Power iteration with two-sided bounds for the spin-1/2 XXZ model on an open ladder of three rungs

The bonds ⟨ij⟩ are 1–2, 1–3, 2–4, 3–4, 3–5, 4–6, 5–6. H = Σ J [SᵢˣSⱼˣ + SᵢʸSⱼʸ + Δ SᵢᶻSⱼᶻ], in the sector whose total Sᶻ is N below its maximum. Enclose the lowest eigenvalue E₀ for
  (a) N = 2; J = 4; Δ = 1
  (b) N = 2; J = 4; Δ = −1/2
  (c) N = 2; J = 4; Δ = 0
  (d) N = 2; J = 16 on 3–4, 4 on 1–2, 5–6 and 8 elsewhere; Δ = 1

Bounds are rounded outwards (lower ones down, upper ones up). Percentages come from the rounded numbers as printed.

(a) Turn sites 1, 4 and 5 by π about z, which reverses the sign of the transverse terms (Marshall). No off-diagonal element is positive, so by Perron–Frobenius some ground state is nonnegative and has every symmetry. Up to the site permutations (1 5)(2 6) and (1 2)(3 4)(5 6), the amplitudes (with their weights) are ψ₁ on ↓↓↑↑↑↑ (2), ψ₂ on ↓↑↓↑↑↑ (4), ψ₃ on ↓↑↑↓↑↑ (4), ψ₄ on ↓↑↑↑↓↑ (2), ψ₅ on ↓↑↑↑↑↓ (2), ψ₆ on ↑↑↓↓↑↑ (1). The weight w counts the configurations that share an amplitude. H is symmetric for the squared norm Σ wψ², and ⟨H⟩ = Σ wψ(Hψ)/Σ wψ². On the amplitudes, H acts as
  (Hψ)₁ = 3ψ₁ − 4ψ₃
  (Hψ)₂ = ψ₂ − 4ψ₃ − 2ψ₄
  (Hψ)₃ = −2ψ₁ − 4ψ₂ − 3ψ₃ − 2ψ₅ − 2ψ₆
  (Hψ)₄ = −4ψ₂ − ψ₄ − 4ψ₅
  (Hψ)₅ = −4ψ₃ − 4ψ₄ − ψ₅
  (Hψ)₆ = −8ψ₃ − ψ₆

For any positive ψ, E₀ lies between the least and the greatest ratio Hψ/ψ (Collatz–Wielandt), taken entry by entry. A well-chosen constant minus H amplifies the ground state. Apply 4 − H repeatedly, removing common factors. Each row gives valid bounds, rounded outwards, with the first entry that sets each, and the best are kept:
ψ | Hψ | least ratio | greatest ratio
(1, 1, 1, 1, 1, 1) | (−1, −5, −13, −9, −9, −9) | −13.0000 (ψ₃) | −1.0000 (ψ₁)
(5, 9, 17, 13, 13, 13) | (−53, −85, −149, −101, −133, −149) | −11.4616 (ψ₆) | −7.7692 (ψ₄)
(73, 121, 217, 153, 185, 201) | (−649, −1053, −2053, −1377, −1665, −1937) | −9.6369 (ψ₆) | −8.7024 (ψ₂)
The last ψ has ⟨H⟩ = −3813159/413247 ≤ −9.2273.

Hence −9.6369 ≤ E₀ ≤ −9.2273, a gap of 6.6% of the trial energy's depth below the best unsymmetrized configuration (at −3). Numerically (uncertified) E₀ ≈ −9.2408, so the lower bound has 97% of the slack.

(b) Now
  (Hψ)₁ = −(3/2)ψ₁ − 4ψ₃
  (Hψ)₂ = −(1/2)ψ₂ − 4ψ₃ − 2ψ₄
  (Hψ)₃ = −2ψ₁ − 4ψ₂ + (3/2)ψ₃ − 2ψ₅ − 2ψ₆
  (Hψ)₄ = −4ψ₂ + (1/2)ψ₄ − 4ψ₅
  (Hψ)₅ = −4ψ₃ − 4ψ₄ + (1/2)ψ₅
  (Hψ)₆ = −8ψ₃ + (1/2)ψ₆

Apply 4 − H repeatedly:
ψ | Hψ | least ratio | greatest ratio
(1, 1, 1, 1, 1, 1) | (−11/2, −13/2, −17/2, −15/2, −15/2, −15/2) | −8.5000 (ψ₃) | −5.5000 (ψ₁)
(19, 21, 25, 23, 23, 23) | (−257/2, −313/2, −353/2, −329/2, −361/2, −377/2) | −8.1957 (ψ₆) | −6.7631 (ψ₁)
(409, 481, 553, 513, 545, 561) | (−5651/2, −6957/2, −8249/2, −7695/2, −7983/2, −8287/2) | −7.5000 (ψ₄) | −6.9083 (ψ₁)
The last ψ has ⟨H⟩ = −57500121/2/3918351 ≤ −7.3372.

Hence −7.5 ≤ E₀ ≤ −7.3372, a gap of 2.8% of the trial energy's depth below the best unsymmetrized configuration (at −3/2). Numerically E₀ ≈ −7.3407, so the lower bound has 98% of the slack.

(c) Now
  (Hψ)₁ = −4ψ₃
  (Hψ)₂ = −4ψ₃ − 2ψ₄
  (Hψ)₃ = −2ψ₁ − 4ψ₂ − 2ψ₅ − 2ψ₆
  (Hψ)₄ = −4ψ₂ − 4ψ₅
  (Hψ)₅ = −4ψ₃ − 4ψ₄
  (Hψ)₆ = −8ψ₃

Apply 4 − H repeatedly:
ψ | Hψ | least ratio | greatest ratio
(1, 1, 1, 1, 1, 1) | (−4, −6, −10, −8, −8, −8) | −10.0000 (ψ₃) | −4.0000 (ψ₁)
(4, 5, 7, 6, 6, 6) | (−28, −40, −52, −44, −52, −56) | −9.3334 (ψ₆) | −7.0000 (ψ₁)
(11, 15, 20, 17, 19, 20) | (−80, −114, −160, −136, −148, −160) | −8.0000 (ψ₃) | −7.2727 (ψ₁)
(62, 87, 120, 102, 112, 120) | (−480, −684, −936, −796, −888, −960) | −8.0000 (ψ₆) | −7.7419 (ψ₁)
(182, 258, 354, 301, 334, 360) | (−1416, −2018, −2784, −2368, −2620, −2832) | −7.8672 (ψ₄) | −7.7802 (ψ₁)
The last ψ has ⟨H⟩ = −10735360/1367682 ≤ −7.8493.

Hence −7.8672 ≤ E₀ ≤ −7.8493, a gap of 0.23% of the trial energy's depth below the best unsymmetrized configuration (at 0). Numerically E₀ ≈ −7.8494, so the lower bound has over 99% of the slack.

(d) Now
  (Hψ)₁ = 6ψ₁ − 8ψ₃
  (Hψ)₂ = −10ψ₃ − 4ψ₄
  (Hψ)₃ = −4ψ₁ − 10ψ₂ − 8ψ₃ − 4ψ₅ − 4ψ₆
  (Hψ)₄ = −8ψ₂ + 2ψ₄ − 4ψ₅
  (Hψ)₅ = −8ψ₃ − 4ψ₄ + 2ψ₅
  (Hψ)₆ = −16ψ₃ − 2ψ₆

Apply 6 − H repeatedly:
ψ | Hψ | least ratio | greatest ratio
(1, 1, 1, 1, 1, 1) | (−2, −14, −30, −10, −10, −18) | −30.0000 (ψ₃) | −2.0000 (ψ₁)
(2, 5, 9, 4, 4, 6) | (−60, −106, −170, −48, −80, −156) | −30.0000 (ψ₁) | −12.0000 (ψ₄)
(9, 17, 28, 9, 13, 24) | (−170, −316, −578, −170, −234, −496) | −20.6667 (ψ₆) | −18.0000 (ψ₅)
(112, 209, 373, 112, 156, 320) | (−2312, −4178, −7426, −2072, −3120, −6608) | −20.6500 (ψ₆) | −18.5000 (ψ₄)
The last ψ has ⟨H⟩ = −18642416/932488 ≤ −19.9921.

Hence −20.65 ≤ E₀ ≤ −19.9921, a gap of 5.5% of the trial energy's depth below the best unsymmetrized configuration (at −8). Numerically E₀ ≈ −19.9982, so the lower bound has over 99% of the slack.